²⁰F in the p1/2–s1/2–d5/2 shell model with a surface delta force

²⁰F is modelled as three protons and five neutrons outside an inert ¹²C core, in the finite basis of the orbits 0p1/2, 1s1/2 and 0d5/2 at ε = 0, 3.1 and 3.9 MeV. They interact only through the surface delta force −4πA δ(Ω₁₂), with all radial integrals set to 1 and A = 0.6 MeV for pairs of isospin 0 and 0.8 MeV for isospin 1. Bound the ground-state energy E, the lowest of 3,780 levels.

Bounds are rounded outwards (lower ones down, upper ones up). Gaps come from the printed numbers.

Diagonal elements of the interaction V, in MeV:
p1/2–p1/2, J = 0, 1: −0.80, −0.60
p1/2–s1/2, J = 0, 1: −1.20, −0.80 (T = 0) and 0, −0.53 (T = 1)
p1/2–d5/2, J = 2, 3: −1.20, −0.69 (T = 0) and 0, −0.69 (T = 1)
s1/2–s1/2, J = 0, 1: −0.80, −0.60
s1/2–d5/2, J = 2, 3: −0.48, −1.20 (T = 0) and −0.96, 0 (T = 1)
d5/2–d5/2, J = 0…5: −2.40, −0.98, −0.55, −0.55, −0.23, −0.86
Between J = 0 pairs in p1/2, s1/2, d5/2, V ≈ [−0.80, −0.80, −1.39; −0.80, −0.80, −1.39; −1.39, −1.39, −2.40].

Average over all determinants of protons (p1/2)² (s1/2)¹, neutrons (p1/2)² (s1/2)² (d5/2)¹. Pair counts times means of the unrounded V, isospin 0 then 1, are 3·(−0.600) + 3·(−0.800) for p1/2–p1/2, 3·(−0.900) + 9·(−0.400) for p1/2–s1/2, 1·(−0.900) + 3·(−0.400) for p1/2–d5/2, 1.5·(−0.600) + 1.5·(−0.800) for s1/2–s1/2 and 0.5·(−0.900) + 2.5·(−0.400) for s1/2–d5/2. With Σε = 13.2, this centroid, which E can't exceed, is about −2.95.

H is the sum over 28 pairs of V + (ε₁ + ε₂)/7, whose lowest eigenvalues, with their (J, T), are at least −3.209 (0⁺, 1), −1.075 (1⁺, 0), −0.758 (0⁻, 0) and −0.702 (3⁺, 0). So E ≥ 28·(−3.209) ≥ −89.86. By Yang's bound one pair state holds at most 8·14/(2·20) = 14/5 pairs, so filling the multiplets gives E ≥ (42/5)·(−3.209) + (42/5)·(−1.075) + (14/5)·(−0.758) + (42/5)·(−0.702) ≥ −44.01.

Minimizing ⟨H⟩ over two-body density matrices that obey necessary conditions gives a lower bound. Coupled to good angular momentum, the matrix has 30 entries, with ⟨T²⟩ ≥ 2. D, Q and G require ⟨O†O⟩ ≥ 0 for O = aa, a†a† and a†a, and T1 and T2 require ⟨O†O + OO†⟩ ≥ 0 for a†a†a† and a†a†a, in blocks labelled by the rank, parity and isospin of O. Where a row's optimum clearly violates a block not yet imposed, one is named. The last row gives up isospin averaging, to fix exactly Z = 3 valence protons.
conditions | blocks, largest size | E ≥ | gap | violated eigenvalue | time
D | 16, 3 | −89.84 | 2835% | G(1⁺, 0): −3.7 | 20 ms
DQ | 32, 3 | −89.45 | 2822% | G(1⁺, 0): −3.0 | 60 ms
DG | 36, 3 | −11.83 | 200% | Q(1⁺, 0): −0.20 | 60 ms
DQG | 52, 3 | −11.58 | 192% | T2(3/2⁺, 1/2): −0.21 | 80 ms
+T1 | 75, 8 | −11.54 | 190% | T2(3/2⁺, 1/2): −0.21 | 0.1 s
+T2 | 102, 24 | −9.86 | 133% | – | 0.4 s
+sharp Z | 110, 48 | −9.08 | 107% | – | 2 s
From above, Hartree–Fock (0.2 s) gives −4.18 and diagonalization in the better parity sector (1,880 states, 0.2 s) gives −5.91. So −9.08 ≤ E ≤ −5.91 MeV, with the lower bound from the +sharp Z row, whose own certificate isn't printed. Gaps to that upper bound are shares of 2.96 MeV, the trial state's gain below the centroid.

In the trial state, the DQG certificate's squares make up its gap of 5.67 MeV (G 87%, D 10%, Q 3%). Of its 20 G blocks, these matter most. Listed, from unrounded values, are the lowest eigenvalue at the DQ optimum, the MeV lost if the block is dropped, its squares' value in the trial state, and the main transitions in its leading square.
block | eigenvalue | loss | value | transitions
(1⁺, 0) | −3.00 | 4.2 | 1.08 | 98% d5/2→d5/2
(3⁺, 0) | −2.31 | 2.4 | 1.69 | 52% d5/2→s1/2, 24% d5/2→d5/2, 24% s1/2→d5/2
(3⁻, 0) | −2.56 | 1.5 | 0.47 | 80% d5/2→p1/2, 20% p1/2→d5/2
(2⁻, 0) | −2.56 | 1.2 | 0.21 | 92% d5/2→p1/2, 8% p1/2→d5/2
(1⁻, 0) | −2.71 | 1.0 | 0.20 | 84% s1/2→p1/2, 16% p1/2→s1/2
(3⁺, 1) | −0.51 | 0.28 | 0.78 | 58% d5/2→d5/2, 30% d5/2→s1/2, 12% s1/2→d5/2
(1⁺, 1) | −0.67 | 0.28 | 0.45 | 38% p1/2→p1/2, 35% d5/2→d5/2, 27% s1/2→s1/2
(0⁻, 0) | −2.71 | 0.10 | 0.03 | 97% s1/2→p1/2

The orbits' occupations (uncertified), and the number of pairs in the fullest J = 0 isotriplet, with I the total spin:
optimum | p1/2 | s1/2 | d5/2 | pairs | ⟨I²⟩
DQ | 2.00 | 1.63 | 4.37 | 28.00 | −245.8
DQG | 3.13 | 1.74 | 3.14 | 2.96 | 0.0
+T1 | 3.14 | 1.60 | 3.26 | 2.98 | 0.0
+T2 | 3.56 | 1.75 | 2.69 | 2.97 | 0.5
Hartree–Fock | 4.00 | 1.51 | 2.49 | 3.00 | 12.4
diagonalization | 3.76 | 1.87 | 2.37 | 2.86 | 12.0

With ⟨H⟩ ≤ −5.91 added, the last rung proves that the lowest state has, on average, 1.90 to 4.00 nucleons in p1/2, 0.09 to 3.32 in s1/2 and 1.32 to 4.95 in d5/2.